The best shape of cluster for the extended Hubbard model on a two-dimensional net with four-rings and two sites per cell at n = 1

Spin-½ electrons move on an infinite two-dimensional lattice with sites A and B in each cell. Each cell's bonds, with the far end's cell offset in brackets, are of two types:
  α: A–B, A–B(0,1)
  β: B–B(1,0), B–B(1,1)
Coordination numbers are 2 for A, and 6 for B.

  H = Σ_bonds [−t T_ij + V q_i q_j] + Σ_sites (U/2) q_i²,

with T_ij = Σ_σ (c†_iσ c_jσ + h.c.) and q_i = n_i − 1. Here t = 1, V = 1 and U = 4. There is n = 1 electron per site, and e is the ground-state energy per site.

Which of these clusters of six sites gives the highest lower bound on e? Sites are named by position, so B10 is site B of cell (1,0).
  (a) A00 B00 B01 B02 B12 B13
  (b) A00 B01 B02 B11 B12 B23
  (c) A00 A01 B01 A02 B02 B11
  (d) A00 B00 A10 B11 B21 B22
  (e) B00 B01 A10 A11 B11 B21
  (f) A00 B00 A11 B11 B12 B22
  (g) B01 A10 A11 B11 B12 B22
  (h) A00 B00 A10 B10 B11 B21
  (i) A00 B00 B01 A10 B10 B11

Bounds are rounded outwards (lower ones down, upper ones up), and a tiny safety margin can shift even round values. Gaps come from the printed numbers.

Averaging a ground state over the lattice's symmetries keeps its energy and gives equivalent terms equal means. So if a cluster operator h has the same total coefficient, for each type of term, as one cell of H, then 2e = ⟨h⟩, which is at least the lowest level λ of h over all sectors of particle number and Sᶻ. Particle–hole symmetry makes a chemical potential unnecessary. A cluster's means refer to the lowest state of h, or to a mixture if there are several. A cell has two α bonds and two β bonds, so with the sites numbered as listed, equal weights are:
cluster | bonds | shape | weight of a bond (α, β) | of a site (A, B)
(a) | α 12 13, β 35 45 46 | path | 1, 2/3 | 1, 1/5
(b) | α 12, β 24 25 35 56 | tree | 2, 1/2 | 1, 1/5
(c) | α 13 23 25 45, β 36 | tree | 1/2, 2 | 1/3, 1/3
(d) | α 12 34, β 24 45 46 | tree | 1, 2/3 | 1/2, 1/4
(e) | α 35 45, β 15 25 56 | star | 1, 2/3 | 1/2, 1/4
(f) | α 12 34 35, β 24 46 56 | 4-ring, two dangling sites | 2/3, 2/3 | 1/2, 1/4
(g) | α 24 34 35, β 14 15 46 56 | three 4-rings, one dangling site | 2/3, 1/2 | 1/2, 1/4
(h) | α 12 34 35, β 24 25 46 56 | three 4-rings, one dangling site | 2/3, 1/2 | 1/2, 1/4
(i) | α 12 13 45 46, β 25 26 36 | two 4-rings | 1/2, 2/3 | 1/2, 1/4

Upper bounds come from trial states. Uncorrelated sites, filled at random so as to minimize just the on-site terms, have energy 0. A Hartree–Fock state in a doubled cell (local spins up to 0.38, hardly any net spin) gives e ≤ −0.8612. Separate strips holding 5/6 of the bonds, in matrix-product states of bond dimension 120, give e ≤ −0.8273. A gap is the distance from a lower bound to −0.8612, relative to the energy 0.8612 gained over the uncorrelated sites.

N lists the particle numbers in one optimal mixture, with uncertified probabilities.
cluster | equal weights | optimized weights | gap | N | seconds
(a) | −2.3870 | −2.2114 | 157% | 6 | 0.5
(b) | −2.5849 | −2.0086 | 133% | 5 (0.245), 6 (0.510), 7 (0.245) | 0.5
(c) | −2.7263 | −2.2628 | 163% | 5 (0.334), 6 (0.555), 7 (0.111) | 0.9
(d) | −2.1624 | −1.8466 | 114% | 4 (0.213), 6 (0.573), 8 (0.213), others (0.001) | 0.4
(e) | −1.6047 | −1.4012 | 63% | 4 (0.26), 6 (0.48), 8 (0.26) | 0.2
(f) | −1.7962 | −1.5862 | 84% | 4 (0.01), 5 (0.03), 6 (0.92), 7 (0.03), 8 (0.01) | 0.6
(g) | −1.4719 | −1.2764 | 48% | 4 (0.105), 5 (0.083), 6 (0.624), 7 (0.083), 8 (0.105) | 0.4
(h) | −1.5492 | −1.3271 | 54% | 4 (0.01), 6 (0.98), 8 (0.01) | 0.5
(i) | −1.6980 | −1.5353 | 78% | 6 | 0.3

Cluster (g) is best either way. Reweighting helps (b) most, by 0.5763.

The weights of (c) round to
  h = −0.76 T_13 − 1.14 T_23 − 0.1 T_25 − 2 T_36 + 0.07 q_1² + 1.93 q_2² + 1.65 q_3² − 0.03 q_5² + 0.38 q_6² + 0.62 q_1 q_3 + 0.61 q_2 q_3 + 0.77 q_2 q_5 + 2 q_3 q_6.
With 0, 1, 2, … electrons the lowest levels are about 8.00, 1.60, −2.77, −4.513, −4.526, −4.526, −4.526, −4.526, −4.526, −4.513, −2.77, 1.60, 8.00. The proved minimum gives e ≥ −4.5262/2 = −2.2631. A separate certificate, not shown, has less rounded coefficients, and its own minimum over all particle numbers gives −2.2628.

The weights of (h) round to
  h = −0.07 T_12 − 1.93(T_34 + T_35)/2 − 1.01(T_24 + T_25)/2 − 0.99(T_46 + T_56)/2 + 2 q_3² + 0.64 q_2² + 0.87(q_4² + q_5²)/2 + 0.49 q_6² − 0.04 q_1 q_2 + 2.04(q_3 q_4 + q_3 q_5)/2 + 1.22(q_2 q_4 + q_2 q_5)/2 + 0.78(q_4 q_6 + q_5 q_6)/2.
The levels are about 8.00, 3.09, −0.25, −1.62, −2.655, −2.648, −2.654, −2.648, −2.655, −1.62, −0.25, 3.09, 8.00. The proved minimum gives e ≥ −2.6550/2 = −1.3275. A separate certificate with less rounded coefficients gives −1.3271.

For (g), h is the sum over rows of the coefficient times the average of the operators.
operators | equal share | mean at equal shares (uncertified) | optimized coefficient, rounded
T_ij on α bonds, total −2:
  T_24 | 1/3 | 1.66 | −0.31
  T_34 | 1/3 | 0.62 | −0.95
  T_35 | 1/3 | 1.10 | −0.74
T_ij on β bonds, total −2:
  T_14, T_46 | 1/2 | 0.49 | −1.15
  T_15, T_56 | 1/2 | 0.90 | −0.85
q_i² on A, total 2:
  q_2² | 1/2 | 0.33 | 0.31
  q_3² | 1/2 | 0.25 | 1.69
q_i² on B, total 2:
  q_1², q_6² | 1/2 | 0.19 | 0.46
  q_4² | 1/4 | 0.41 | 1.29
  q_5² | 1/4 | 0.42 | 0.25
q_i q_j on α bonds, total 2:
  q_2 q_4 | 1/3 | −0.28 | 0.38
  q_3 q_4 | 1/3 | −0.07 | 1.15
  q_3 q_5 | 1/3 | −0.14 | 0.47
q_i q_j on β bonds, total 2:
  q_1 q_4, q_4 q_6 | 1/2 | −0.04 | 1.56
  q_1 q_5, q_5 q_6 | 1/2 | −0.10 | 0.44
The levels are about 8.00, 2.86, −0.60, −1.77, −2.552, −2.554, −2.553, −2.554, −2.552, −1.77, −0.60, 2.86, 8.00. The proved minimum gives e ≥ −2.5538/2 = −1.2769. A separate certificate with less rounded coefficients gives −1.2764. Equal weights let ⟨T_24⟩ exceed ⟨T_34⟩ by 1.04, and the optimum brings both to about 0.96.

The gap 0.4152 of (g) splits among the terms of H by the difference of their uncertified means:
term | coefficient per site | mean in the bound | in the best trial state | part of the gap
T_ij on α bonds | −1 | 0.96441 | 0.79785 | 0.1666
T_ij on β bonds | −1 | 0.65163 | 0.50790 | 0.1437
q_i² on A | 1 | 0.33209 | 0.21014 | −0.1220
q_i² on B | 1 | 0.45360 | 0.34622 | −0.1074
q_i q_j on α bonds | 1 | −0.20368 | −0.07957 | 0.1241
q_i q_j on β bonds | 1 | −0.24232 | −0.03224 | 0.2101
These approximate parts add up to 0.4151.

Two shapes can share H, each adding its own λ. Pairing (g) with (a), (b), (c), (d), (e), (f), (h) or (i) gains nothing at this precision.

Result: −1.2764 ≤ e ≤ −0.8612, a gap of 48%. The lower bound comes from the separate certificate for cluster (g).

With U and V set to zero, the optimized bounds become (a) −2.6667, (b) −2.4495, (c) −2.4495, (d) −2.3095, (e) −1.8258, (f) −2.0001, (g) −1.7321, (h) −1.7321 and (i) −2.0001, so now (g) and (h) tie for best.